Whole electrons as constraints: triplet SeO as its bond stretches, (8e, 8o)

The bond length is set to r = 1.64, 3.3, 4.1 and 5.2 Å. At each point H is the Coulomb Hamiltonian of 8 electrons in the 8 active orbitals of a ³A₂ CASSCF/def2-SVP solution, with 17 inner orbitals (10 a₁, 1 a₂, 3 b₁, 3 b₂) kept full. This finite model is defined by its integrals in double precision, and its lower bounds say nothing about the continuum.

The active orbitals are rotated to diagonalize their Löwdin population on one side of the bond, A (O), assigned to A if that exceeds ½, and made natural within each side. At 5.2 Å, A has orbitals 1, 2, 3, 4 and 5 of these (C2v labels), where outer means beyond the valence shells:
1 (b₂): O 2pπ
2 (a₁): O 2pσ
3 (b₁): O 2pπ
4 (a₁): outer O d
5 (a₂): outer O dδ
6 (b₁): Se 4pπ
7 (b₂): Se 4pπ
8 (a₁): Se 4pσ

E(r) is H's lowest triplet eigenvalue, in millihartree (mEh) from −2474.355 hartree, and the stretching energy is E(5.2 Å) − E(1.64 Å). Do the density-matrix lower bounds share out fractions of an electron, and what does it buy to forbid that?

Energy bounds are rounded outwards (lower ones down, upper ones up). The gaps and percentages that follow come from the printed numbers.

⟨H⟩ is linear in the one- and two-electron density matrices (the moments), so its minimum under conditions that every state obeys is a lower bound, here certified in interval arithmetic. The minimizing moments are called the optimum. With annihilators a, occupations n = a†a and their total N, ⟨B†B⟩ ≥ 0 for any linear combination B of monomials aa (D), a†a† (Q) or a†a (G). For aaa (T1) or a†aa (T2), the three-electron terms cancel in ⟨B†B + BB†⟩ ≥ 0. With S_z = S = 1, the sum rules are ⟨X(N↑ − 5)⟩ = ⟨X(N↓ − 3)⟩ = ⟨XS₊⟩ = 0 for X = 1 or a†a.

A count K, meaning a sum of occupations with integer coefficients, has integer eigenvalues, so ⟨(K − j)(K − j − 1)⟩ ≥ 0 for every whole j. This cut is linear in the moments. It says that if ⟨K⟩ has the fractional part f, then K's variance is at least f(1 − f), where G only asks for 0.

Full CI gives a numerically exact trial state Ψ, and a stretching energy of 103.921 mEh. Each lower bound below is followed by its gap to the trial energy, as a share of that. N_A counts the active electrons on A, and is listed by its mean and variance (rounded and uncertified). A ! marks a variance that no state could have.
r | E ≤ | N_A in Ψ | E ≥ by DQG | its N_A | E ≥ by DQG+T1+T2 | its N_A
1.64 Å | −0.050 | 4.406, 0.505 | −4.97 (4.7%) | 4.404, 0.480 | −0.398 (0.33%) | 4.407, 0.500
3.3 Å | 103.675 | 4.002, 0.007 | 101.45 (2.1%) | 4.040, 0.008 ! | 103.471 (0.20%) | 4.018, 0.007 !
4.1 Å | 103.798 | 4.000, 0.000 | 102.091 (1.6%) | 4.032, 0.001 ! | 103.683 (0.11%) | 4.012, 0.000 !
5.2 Å | 103.871 | 4.000, 0.000 | 102.256 (1.6%) | 4.028, 0.000 ! | 103.780 (0.088%) | 4.010, 0.000 !
So at 5.2 Å, DQG and DQG+T1+T2 share the charge between the sides as no state or mixture of states could.

At 5.2 Å, Ψ has the leading weights |21100211⟩ 0.998, |01120211⟩ 0.00070, |11011211⟩ 0.00063, |01102211⟩ 0.00039 (digits are occupations), and the mean occupations 2.00, 1.00, 1.00, 0.00, 0.00, 2.00, 1.00, 1.00. The DQG optimum has 1.90, 1.01, 1.11, 0.00, 0.00, 1.95, 1.01, 1.01. A search over coefficients 0 and ±1 now adds, at first one at a time, cuts that are violated by over 0.001 (n with no arrow counts both spins). Each line describes the optimum under the cuts above it, only the first few are shown, and a sum marked ≈ was taken before rounding. From DQG, each line's cut is the best of up to six tried, except an opening one for N_A.

From DQG, where E ≥ 102.256:
K = N_A = n₁ + n₂ + n₃ + n₄ + n₅ has the mean 1.898 + 1.013 + 1.114 + 0.002 + 0.002 ≈ 4.028 and, from its terms' variances and covariances, the variance 0.094 + 0.013 + 0.101 + 0.005 + 0.003 + 2(0.001 − 0.089 − 0.003 − 0.003 − 0.012 − 0.002 + 0.000 + 0.000 − 0.002 + 0.001) ≈ 0.000, below 0.028×0.972 = 0.027 (in Ψ, 4.000 and 0.000). Imposing ⟨(K − 4)(K − 5)⟩ ≥ 0 gives E ≥ 102.622, with 23% of the gap closed.
K = n₂ + n₃ + n₄↓ + n₅↑ − n₆ − n₇ − n₈ has the mean −1.8838 and the variance 0.0971, below 0.1162×0.8838 = 0.1027 (in Ψ, −1.9988 and 0.0014). Imposing ⟨(K + 2)(K + 1)⟩ ≥ 0 gives E ≥ 102.630, with 23% of the gap closed so far.
K = n₂ + n₄ + n₅↓ + n₈↓ − n₅↑ − n₇ has the mean 0.2570 and the variance 0.1868, below 0.2570×0.7430 = 0.1910 (in Ψ, 0.2518 and 0.1909). Imposing ⟨K(K − 1)⟩ ≥ 0 gains next to nothing.
K = n₅↑ + n₆ + n₇↑ + n₈ − n₂ − n₄↓ − n₅↓ has the mean 2.7438 and the variance 0.1862, below 0.7438×0.2562 = 0.1906 (in Ψ, 2.7493 and 0.1888). Imposing ⟨(K − 2)(K − 3)⟩ ≥ 0 gains next to nothing.
K = n₁ + n₃ + n₅ has the mean 2.9938 and the variance 0.0039, below 0.9938×0.0062 = 0.0062 (in Ψ, 2.9980 and 0.0034). Imposing ⟨(K − 2)(K − 3)⟩ ≥ 0 gives E ≥ 102.689, with 27% of the gap closed so far.

From DQG+T1+T2, where E ≥ 103.780:
K = N_A = n₁ + n₂ + n₃ + n₄ + n₅ has the mean 4.0095 and the variance 0.0000, below 0.0095×0.9905 = 0.0094 (in Ψ, 4.0000 and 0.0000). Imposing ⟨(K − 4)(K − 5)⟩ ≥ 0 gives E ≥ 103.845, with 71% of the gap closed.

At 3.3 Å, the orbitals are 1 [O 2pπ, b₂], 2 [O 2pσ, a₁], 3 [O 2pπ, b₁], 4 [outer O d, a₁], 5 [outer O dδ, a₂], 6 [Se 4pπ, b₁], 7 [Se 4pπ, b₂] and 8 [Se 4pσ, a₁], with the first 5 on A. Ψ has the leading weights |21100211⟩ 0.991, |22100210⟩ 0.0040, |20100212⟩ 0.0021, |01120211⟩ 0.00069, and the mean occupations 2.00, 1.00, 1.00, 0.00, 0.00, 2.00, 1.00, 1.00. The DQG optimum has 1.89, 1.03, 1.11, 0.00, 0.00, 1.85, 1.06, 1.06.

From DQG, where E ≥ 101.45:
K = N_A = n₁ + n₂ + n₃ + n₄ + n₅ has the mean 1.890 + 1.031 + 1.114 + 0.002 + 0.002 ≈ 4.040 and, from its terms' variances and covariances, the variance 0.100 + 0.034 + 0.102 + 0.005 + 0.003 + 2(−0.008 − 0.085 − 0.003 − 0.003 − 0.017 − 0.002 + 0.000 + 0.000 − 0.002 + 0.001) ≈ 0.008, below 0.040×0.960 = 0.038 (in Ψ, 4.002 and 0.007). Imposing ⟨(K − 4)(K − 5)⟩ ≥ 0 gives E ≥ 101.855, with 18% of the gap closed.
K = n₆ + n₇ − n₂ has the mean 1.878 and the variance 0.067, below 0.878×0.122 = 0.107 (in Ψ, 1.998 and 0.007). Imposing ⟨(K − 1)(K − 2)⟩ ≥ 0 gives E ≥ 101.909, with 21% of the gap closed so far.
K = n₁ + n₇ has the mean 2.946 and the variance 0.027, below 0.946×0.054 = 0.051 (in Ψ, 2.997 and 0.005). Imposing ⟨(K − 2)(K − 3)⟩ ≥ 0 gives E ≥ 101.916, with 21% of the gap closed so far.
K = n₁↓ + n₇↓ + n₈↓ has the mean 1.509 and the variance 0.227, below 0.509×0.491 = 0.250 (in Ψ, 1.498 and 0.251). Imposing ⟨(K − 1)(K − 2)⟩ ≥ 0 gains next to nothing.
K = n₄↓ + n₆ + n₇ + n₈↑ − n₄↑ has the mean 3.672 and the variance 0.211, below 0.672×0.328 = 0.220 (in Ψ, 3.725 and 0.200). Imposing ⟨(K − 3)(K − 4)⟩ ≥ 0 gives E ≥ 101.952, with 23% of the gap closed so far.

From DQG+T1+T2, where E ≥ 103.471:
K = N_A = n₁ + n₂ + n₃ + n₄ + n₅ has the mean 4.018 and the variance 0.007, below 0.018×0.982 = 0.018 (in Ψ, 4.002 and 0.007). Imposing ⟨(K − 4)(K − 5)⟩ ≥ 0 gives E ≥ 103.526, with 27% of the gap closed.
K = n₆ + n₇ has the mean 2.9866 and the variance 0.0088, below 0.9866×0.0134 = 0.0132 (in Ψ, 2.9999 and 0.0005). Imposing ⟨(K − 2)(K − 3)⟩ ≥ 0 gives E ≥ 103.598, with 62% of the gap closed so far.

The lower bounds after up to 44 such cuts each (at most 12 a round), with the share of each gap that the cut for N_A alone closes, and that all of them close (– if the search found none violated by over 0.001, or there was no gap):
r | DQG and cuts | N_A alone | all cuts | DQG+T1+T2 and cuts | N_A alone | all cuts
1.64 Å | −4.97 (4.7%) | – | – | −0.398 (0.33%) | – | –
3.3 Å | 102.050 (1.6%) | 18% (E ≥ 101.855) | 27% | 103.598 (0.074%) | 27% (E ≥ 103.526) | 62%
4.1 Å | 102.672 (1.1%) | 25% (E ≥ 102.516) | 34% | 103.763 (0.034%) | 70% (E ≥ 103.763) | 70%
5.2 Å | 102.779 (1.1%) | 23% (E ≥ 102.622) | 32% | 103.845 (0.025%) | 71% (E ≥ 103.845) | 71%

At 5.2 Å, DQG with cuts (43 s, the whole search included) is still looser than DQG+T1+T2 without (16 s). In this orbital space the stretching energy is at least 102.256 − (−0.050) = 102.306 mEh by DQG, and at least 103.845 − (−0.050) = 103.895 by DQG+T1+T2 and cuts.